Delsarte–Yudin bounds for 20 pure states on ℂP² with the Coulomb repulsion 1/r

N = 20 pure states of a system with 3 levels act as classical particles. Unit vectors x and y have the distance r = √(1 − |⟨x,y⟩|²). The energy E sums 1/r over all 190 pairs, and E₀ is its minimum.

Bounds are rounded outwards (lower ones down, upper ones up). Gaps come from the printed bounds.

With t = |⟨x,y⟩|², a pair has f(t) = 1/(1 − t)^(1/2). The zonal polynomials of ℂP² are P₁ = (3t − 1)/2, P₂ = (10t² − 8t + 1)/3, P₃ = (35t³ − 45t² + 15t − 1)/4, P₄ = (126t⁴ − 224t³ + 126t² − 24t + 1)/5, … By the addition theorem, each structure factor S_k = 1 + (1/10) Σ_pairs P_k(t) is a sum of squares. For h = Σ c_k P_k,
E = 200 c₀ − 10 h(1) + Σ_pairs (f − h) + 10 Σ_(k≥1) c_k S_k,
so E₀ ≥ 200 c₀ − 10 h(1) if h ≤ f and c₁, c₂, … ≥ 0.

Where should h touch f? The uniform moments are ⟨t^j⟩ = 1/3, 1/6, 1/10, 1/15, … If S₁ to S_m vanished, a particle's 19 partners would have Σ t^j = 20⟨t^j⟩ − 1 = 17/3, 7/3, 1, 1/3, … up to j = m. Rule m, the Gauss or Radau quadrature for these sums, puts w partners at each root t of a polynomial. As f's derivatives are nonnegative, its Hermite interpolant there is an h ≤ f. Each has c_k ≥ 0, and proves E₀ ≥ 10 Σ w f. The last column is the rule's own 1 + Σ w P_(m+1)(t), which no real configuration can make negative. All entries are calculated from the unrounded t and w.
m | polynomial | t (w) | f(t) | lower bound | S_(m+1)
1 | 57t − 17 | 0.298 (19) | 1.194 | 226.80 | −2.1
2 | t(17t − 7) | 0 (5.24), 7/17 (13.76) | 1.000, 1.304 | 231.814 | −0.34
3 | 55t² − 26t + 1 | 0.042 (6.47), 0.430 (12.53) | 1.022, 1.325 | 232.141 | 2.4
At m = 4, the rule has a root outside (0, 1). Rule 3 has S₅ = 0.96, S₆ = 0.086, S₇ = 1.5, S₈ = 1.1, S₉ = 1.0, and nothing negative up to k = 16, so by duality those degrees add nothing.

For an explicit h of degree 3, round the nodes to 0.05, 0.05, 0.45, 0.45 (doubled where h is tangent). Calculated unrounded and shown to 5 decimals, f's divided differences are
order 0: 1.02598, 1.02598, 1.3484, 1.3484
order 1: 0.53999, 0.80605, 1.22582
order 2: 0.66516, 1.04941
order 3: 0.96062
h = 1.02598 + 0.53999(t − 0.05) + 0.66516(t − 0.05)² + 0.96062(t − 0.05)²(t − 0.45)
= 0.99956 + 0.5191t + 0.13682t² + 0.96062t³
= 1.29146 + 0.80329 P₁ + 0.41157 P₂ + 0.10979 P₃.
Here f − h = (t − 0.05)²(t − 0.45)² f⁽⁴⁾(ξ)/24 ≥ 0, h(1) = 2.61611 and E₀ ≥ 232.13.

The best of 1000 numerical descents has, numerically, 4 kinds of site (8 + 4 + 4 + 4), with t from 0.001 to 0.531. Its verified energy gives 232.141 ≤ E₀ ≤ 232.325. Random positions average 253.33, so the correlation energy (the amount that the upper bound saves) is 21.01. Relative to the correlation energy, the gap is 26% at degree 1, 2.4% at 2 and 0.88% at 3.

Of the remaining gap of 0.184, Σ (f − h) supplies 49.1% (all shares are uncertified, and from unrounded values). Here the trial's pairs are assigned to the relaxed optimum's nearest shell in t:
r | partners, relaxed | partners, trial | share of gap
0.755 | 12.5 | 13 | 43.2%
0.979 | 6.47 | 6 | 5.9%
The S_k supply 50.9%. Forbidding P_k at degree 3 adds the last column to the relative gap. A 0 means zero within the solvers' tolerance.
k | c_k | relaxed S_k | trial S_k | share of gap | loss
1 | 0.795 | 0 | 2.4×10⁻⁸ | under 0.1% | 170%
2 | 0.398 | 0 | 0.0025 | 5.3% | 25%
3 | 0.102 | 0 | 0.082 | 45.6% | 1.6%

No slack term can exceed the gap, so a ground state has every r ≥ 0.47 (by interval bounds on the last f − h; the trial's least is 0.685) and S₁ ≤ 0.184/(10c₁) ≤ 0.024.